The saturation field of the Kondo lattice model on a chain with triangles and three sites per cell

Spin-½ electrons move on an infinite one-dimensional lattice with sites A, B and C in each cell. Each site i also has a localized spin ½, labelled i′. Each cell's bonds, with the far end's cell offset in brackets, are of four types:
  α: A–B
  β: B–C
  γ: A–A(1)
  δ: A–B(1), B–A(1)
Coordination numbers are 5 for A, 4 for B, and 1 for C.

  H = −Σ_bonds t T_ij + Σ_sites J_K S_i·S_i′,

with T_ij = Σ_σ (c†_iσ c_jσ + h.c.), n_i = n_i↑ + n_i↓ and S_i the spin at i. Here t = 1 and J_K = 4. There is n = 1 electron per site. A field adds −ω times the total Sᶻ. What is the least ω = ω_c at which the state with all spins up is a ground state?

Bounds are rounded outwards (lower ones down, upper ones up), and Lanczos's values of Δ up. Percentages come from the printed bounds.

A lower bound on ω_c. The polarized state cannot hop, and is an eigenstate of H with energy 1 per site. If one flipped spin changes H by Δ, a dilute gas of them wins for ω < −Δ. Apply 3 S⁻_A − S⁻_A′ + S⁻_B, summed over the cells R with phase exp(ikR) at k = π. Lanczos's recursion from this state has the diagonal elements −34/11, ≈−1.0036, ≈−2.9135, ≈−1.1178, ≈−2.8751 and squared couplings 1946/121, ≈15.480, ≈10.896, ≈10.817. Numbers marked ≈ are rounded from exact fractions, which the later steps use. Two vectors give Δ ≤ −6.1911, and further ones −7.7111, −8.2278 and −8.4378.
A larger basis has every configuration, up to translation, that H reaches in a few steps from a flip within one site. With 144 of them, the lowest Δ is about −8.647 at k = 0, −8.539 at π/6, −8.233 at π/3, −7.786 at π/2, −7.867 at 2π/3, −8.467 at 5π/6 and −8.673 at π. At k = π the proved bounds are:
steps | configurations | ω_c is at least
1 | 16 | 6.9965
2 | 32 | 7.9687
3 | 52 | 8.3288
4 | 72 | 8.4880
6 | 108 | 8.6211
9 | 162 | 8.6874
12 | 216 | 8.7112
The flip can also fall apart. A hole at k = π changes H by at most −3.4811, and a distant down electron at k = 0 by at most −5.2448, so ω_c ≥ 8.7259, which is better.

An upper bound. Spread the terms of one cell of H − ωSᶻ − μ Σ n_i over equivalent places in a cluster operator h, or in several (I, II, …). The whole is then a positive sum of symmetric copies of these, so if all spins up is lowest in each, it is an exact ground state. The table has the least ω for which this was proved, with each type of term's total shared equally and with the shares optimized. In equal sharing, each of several clusters counts once for every symmetric copy that it has per cell. Sites are named by position, so B1 is site B of cell 1.
row | sites | bonds | equal weights | optimized | excess over 8.7259 | seconds
(a) | A0 B0; B0 C0; A0 A1; A0 B1 | 1α; 1β; 1γ; 1δ | 12.199 | 10.699 | 23% | 0.3
(b) | A0 B0 A1; A0 B0 C0 | 1α 1γ 1δ; 1α 1β | 11.529 | 8.927 | 2.3% | 0.5
(c) | A0 B0 C0 A1 | 1α 1β 1γ 1δ | 9.546 | 8.923 | 2.3% | 0.5

Row (c), with sites numbered from 1 as listed, has bonds α 12, β 23, γ 14, δ 24. At ω = 8.93 and μ = −0.892, take
  h = −T_12 − T_23 − T_14 − 2 T_24 + 0.497 S_1·S_1′ + 3.503 S_4·S_4′ + 4 S_2·S_2′ + 4 S_3·S_3′ + 0.607 n_1 + 0.285 n_4 + 0.892 n_2 + 0.892 n_3 − 2.46 Sᶻ_1 − 6.47 Sᶻ_4 − 1.104 Sᶻ_1′ − 7.826 Sᶻ_4′ − 8.93 Sᶻ_2 − 8.93 Sᶻ_2′ − 8.93 Sᶻ_3 − 8.93 Sᶻ_3′.
All spins up has −21.114. With Sᶻ lower by ½, 1, 3/2, … the lowest levels exceed that by about 0.01, 0.004, 0.007, 0.95, 1.18, 3.70, 6.07, 8.92, 12.61, 15.69, 21.14, 25.75, 32.03, 38.30, 45.51, 53.58. So ω_c ≤ 8.93. The table's 8.923 has a separate certificate, not shown, with less rounded coefficients.

Row (c) is best, and equal weights reach only 9.546. Result: 8.7259 ≤ ω_c ≤ 8.923. So no larger complex can lie more than 0.1971 per flip below the best of the trial states. The upper bound comes from the separate certificate for row (c).